Bounds on the magnetization curve of the spin-1/2 Heisenberg antiferromagnet on the bilayer Union Jack lattice, J = (1, 1/4, 1, 1)

Spins 1/2 sit on the infinite bilayer Union Jack lattice. Its 2D cell has four sites (A1, A2, B1, B2), and A1(1,0) is A1 shifted by (1,0) cells. Each cell's 14 bonds form four symmetry classes:
class 1, J₁ = 1: A1–A1(1,0), A1–A1(0,1), A2–A2(1,0), A2–A2(0,1) (in a layer, making separate nets)
class 2, J₂ = 1/4: A1–B1, A1–B1(−1,0), A1–B1(0,−1), A1–B1(−1,−1), A2–B2, A2–B2(−1,0), A2–B2(0,−1), A2–B2(−1,−1) (in a layer, making separate nets)
class 3, J₃ = 1: A1–A2 (rungs, making dimers)
class 4, J₄ = 1: B1–B2 (rungs, making dimers)
H = Σ J Sᵢ·Sⱼ − h Σ Sᶻᵢ counts each bond once, with ħ = 1. Bound the ground-state energy per site e at every h ≥ 0, and the field h* at which all spins become polarized.

Decimal bounds and ranges are rounded outwards (lower ends down, upper ends up). Gaps come from the rounded bounds.

Let c₁, c₂, c₃, c₄ be the mean of ⟨S·S⟩ over each class, and m that of ⟨Sᶻ⟩, which by site letter is m = (1/2)m(A) + (1/2)m(B). Then e = c₁ + (1/2)c₂ + (1/4)c₃ + (1/4)c₄ − hm. A piece with total spin T has Tᶻ ≤ T, so any rising line under its levels, plotted against T, is an operator inequality in Tᶻ. Averaged over the piece's symmetry copies, it holds for these means in any state. S₁, S₂, … are a piece's spins as listed, and a sum of spins shares its letter with its quantum number.

The bond A1–A1(1,0) has levels −3/4, 1/4 at T = 0, 1, so c₁ ≥ max[−3/4, 2m(A) − 3/4].
The bond A1–B1 likewise gives c₂ ≥ max[−3/4, m(A) + m(B) − 3/4].
The bond A1–A2 likewise gives c₃ ≥ max[−3/4, 2m(A) − 3/4].
The bond B1–B2 likewise gives c₄ ≥ max[−3/4, 2m(B) − 3/4].
(a) On the square pyramid {B1, A1, A1(1,1), A1(1,0), A1(0,1)}, K = S₂+S₃, L = S₄+S₅ and T = S₁+K+L give S₁·K + S₁·L + K·L = (1/2)T(T+1) − (1/2)L(L+1) − (1/2)K(K+1) − 3/8. Its lowest level for each T is −2, −1/2, 2 at T = 1/2, 3/2, 5/2, and Tᶻ averages to 4m(A) + m(B). So
  4c₁ + 4c₂ ≥ max[−2, 6m(A) + (3/2)m(B) − 11/4, 10m(A) + (5/2)m(B) − 17/4].
(b) On the five-arm star {A1, A2, A1(1,0), A1(−1,0), A1(0,1), A1(0,−1)}, K = S₂+…+S₆ and T = S₁+K give S₁·K = (1/2)T(T+1) − (1/2)K(K+1) − 3/8. Its lowest level for each T is −3/4, −5/4, −7/4, 5/4 at T = 0, 1, 2, 3, and Tᶻ averages to 6m(A). So
  4c₁ + c₃ ≥ max[−7/4, 18m(A) − 31/4].

Minimizing e under these, with c₁ ≤ 1/4, c₂ ≤ 1/4, c₃ ≤ 1/4, c₄ ≤ 1/4, |m(A)| ≤ 1/2 and |m(B)| ≤ 1/2, gives a broken line:
h | optimal c₁, c₂, c₃, c₄ | optimal m(A), m(B) | e ≥
0 to 1/2 | −1/4, −1/4, −3/4, −3/4 | 0, 0 | −3/4
1/2 to 7/6 | −5/16, −3/16, −1/2, −3/4 | 1/8, 0 | −23/32 − (1/16)h
7/6 to 2 | −1/4, −1/4, −3/4, 1/4 | 0, 1/2 | −1/2 − (1/4)h
2 to 9/2 | −7/20, 3/20, −7/20, 1/4 | 1/5, 1/2 | −3/10 − (7/20)h
9/2 to 11/2 | −1/4, 1/8, −1/4, 1/4 | 1/4, 1/2 | −3/16 − (3/8)h
above 11/2 | 1/4, 1/4, 1/4, 1/4 | 1/2, 1/2 | 1/2 − (1/2)h
As e is concave in h, and its slope is at least −1/2, only the corners need proof, each by a positive combination of the inequalities. For example:
  h = 0: e = (1/8)c₃ + (1/4)c₄ + (1/2)(c₁ + c₂) + (1/8)(4c₁ + c₃) ≥ −3/32 − 3/16 − 1/4 − 7/32 = −3/4
  h = 2: e = (5/16)(−m(B)) + (1/8)(c₃ − 2m(A)) + (1/4)(c₄ − 2m(B)) + (1/16)(8c₁ + 8c₂ − 12m(A) − 3m(B)) + (1/8)(4c₁ + c₃) ≥ −5/32 − 3/32 − 3/16 − 11/32 − 7/32 = −1
  h = 11/2: e = (31/16)(−m(B)) + (1/2)(c₁ − 2m(A)) + (1/4)(c₃ − 2m(A)) + (1/4)(c₄ − 2m(B)) + (1/16)(8c₁ + 8c₂ − 20m(A) − 5m(B)) ≥ −31/32 − 3/8 − 3/16 − 3/16 − 17/32 = −9/4

Trial states give upper bounds. In the cone state the spins have azimuth 0° at A1, 180° at A2, 0° at B1, 180° at B2, advancing by 180° and 180° per cell along the axes, and one polar angle θ. So e ≤ −(3/8) sin²θ + (1/2) cos²θ − (1/2)h cos θ, which is least at cos θ = (2/7)h, up to 1.
State 1 has all spins up: c₁ = 1/4, c₂ = 1/4, c₃ = 1/4, c₄ = 1/4 and m = 1/2, so e ≤ 1/2 − (1/2)h.

The pieces are added one at a time below. Gaps are relative to 0.375, the size of the trial energy at h = 0. The last column is what the inequalities allow once e is at most the trial energy, before that is rounded.
h | e ≥ from bonds | with (a) | with (b) | e ≤ | gap | m over its saturated value
0 | −1.500 | −1.000 | −0.750 | −0.375 (cone) | 100% | ≤ 0.63
1 | −1.500 | −1.000 | −0.782 | −0.446 (cone) | 90% | ≤ 0.81
2 | −1.500 | −1.250 | −1.000 | −0.660 (cone) | 91% | ≤ 0.91
3 | −1.750 | −1.500 | −1.350 | −1.017 (cone) | 89% | 0.24 to 0.99
4 | −2.000 | −1.750 | −1.700 | −1.500 (state 1) | 53% | 0.50 to 1.00
5 | −2.250 | −2.063 | −2.063 | −2.000 (state 1) | 17% | 0.66 to 1.00

Above h = 11/2 the lower bound equals the polarized state's energy, so h* ≤ 11/2 = 5.5. The cone is lower than that state up to h = 7/2. Small tilts εu, with u = 1, −1, 0, 0 on A1, A2, B1, B2 and reversed with each step along the first or second axis, do better. As Σ(uᵢ − uⱼ)² is 16, 8, 4 and 0 by class, they change a cell's energy by ε²/2 times hΣSᵢuᵢ² − ΣJSᵢSⱼ(uᵢ − uⱼ)² = h − 11/2, which is negative for h < 11/2. So h* = 11/2 exactly.